Temple and Schur bounds for Fe₄ as a sulfide-bridged cubane

All 4 sites are Fe³⁺ (s = 5/2). H = Σ J Sᵢ·Sⱼ over 6 bonds (model values, cm⁻¹):
J = 350 on 1–3
J = 330 on 1–2, 3–4
J = 300 on 1–4, 2–3, 2–4
Bound E(S), the lowest energy of total spin S, and find the ground state's spin.

Bounds are rounded outwards (lower ones down, upper ones up), and the squared elements w and the terms of Schur's sum are rounded up. Errors and differences come from the printed numbers.

With S(…) summing spins, H is H₀ = 300 S₁·S₄ + 330 S(1,4)·S₃ + 300 S(1,3,4)·S₂ plus V = 30 S₁·S₂ + 20 S₁·S₃. If S(1,4) and S(1,3,4) have spins a and b, H₀ has Kambe's levels ε = −15 a(a+1) + 15 b(b+1) + 150 S(S+1) − 5381.25. Piece by piece,
  20 S₁·S(2,3) ≥ −20×(5/2)×(5 + 1) = −300
  10 S₁·S₂ ≥ −10×(5/2)×(5/2 + 1) = −87.5
Pairs in several pieces get their full J: 20 + 10 = 30 on 1–2. So V ≥ −300 − 87.5 = −387.5.

By Weyl, a sector's nth level is at least its nth ε − 387.5; ρ is this bound for n = 2. Its first Kambe state has ⟨H⟩ = η ≥ E, where each bond of V adds J × projection factors × the dot product of the groups it joins. V's squared elements w to other states follow from 6j symbols, and only nonzero ones are listed. Temple gives E ≥ η − Σw/(ρ − η) if η < ρ. The Schur complement gives E ≥ L if L < ρ and Σ w/(ε − 387.5 − L) ≤ η − L.

S = 0, 6 multiplets: (a, b) = (5, 5/2) at ε = −5700, (4, 5/2) at −5550, (3, 5/2) at −5430, (2, 5/2) at −5340, …
  η = −5700 + 30×(6/7)×(−35/4) + 20×(1/2)×(−15) = −6075, and ρ = −5937.5.
  To (4, 5/2) at −5550: w = (30 − 20)²×275/144 < 191
  Temple: E ≥ −6075 − 191/137.5 ≥ −6076.390.
  Schur: L = −6076.376 works, as 191/138.876 ≤ 1.3754 ≤ 1.376.

S = 1, 15 multiplets: (a, b) = (5, 5/2) at ε = −5400, (4, 3/2) at −5325, (5, 7/2) at −5295, (4, 5/2) at −5250, …
  η = −5400 + 30×(6/7)×(−31/4) + 20×(1/2)×(−15) = −40245/7, between −5749.285715 and −5749.285714, and ρ = −5712.5.
  To (4, 3/2) at −5325: w = 30²×77/54 < 1283.34
  To (5, 7/2) at −5295: w = 30²×75/98 < 688.776
  To (4, 5/2) at −5250: w = (31×30 − 35×20)²×11/7056 < 82.4689
  To (4, 7/2) at −5145: w = 30²×25/2646 < 8.50341
  Temple: E ≥ −5749.285715 − 2063.08831/36.785714 ≥ −5805.370, worse than Weyl's −5787.5.
  Schur: L = −5777.07 works, as 1283.34/64.57 + 688.776/94.57 + 82.4689/139.57 + 8.50341/244.57 ≤ 19.875175 + 7.28324 + 0.590879 + 0.034769 = 27.784063 ≤ 27.784285.

Diagonalization certifies −6075.69594 ≤ E(0) ≤ −6075.69593. Errors from that upper end, relative to η − E ≈ −6075 + 6075.69593 = 0.69593, with Schur and Ritz keeping the lowest Kambe states exactly:
  Weyl: ≥ −6087.5 (1696%)
  Temple: ≥ −6076.390 (99.7%)
  1 state: ≥ −6076.376 (97.7%), ≤ −6075 (100%)
  2 states: ≥ −6075.6990 (0.44%), ≤ −6075.6926 (0.48%)
  3 states: ≥ −6075.69595 (<0.01%), ≤ −6075.69592 (<0.01%)
Second-order perturbation theory, −6075 − 191/150 ≈ −6076.273, is too low by 83% of η − E.

For other spins Weyl gives E(2) ≥ −5187.5 from (5, 5/2), E(3) ≥ −4287.5 from (5, 5/2), E(4) ≥ −3087.5 from (5, 5/2), and no less for the rest. So S = 0 is lowest, by between −5777.07 + 6075.69593 = 298.62593 and −5749.285714 + 6075.69594 = 326.410226 cm⁻¹.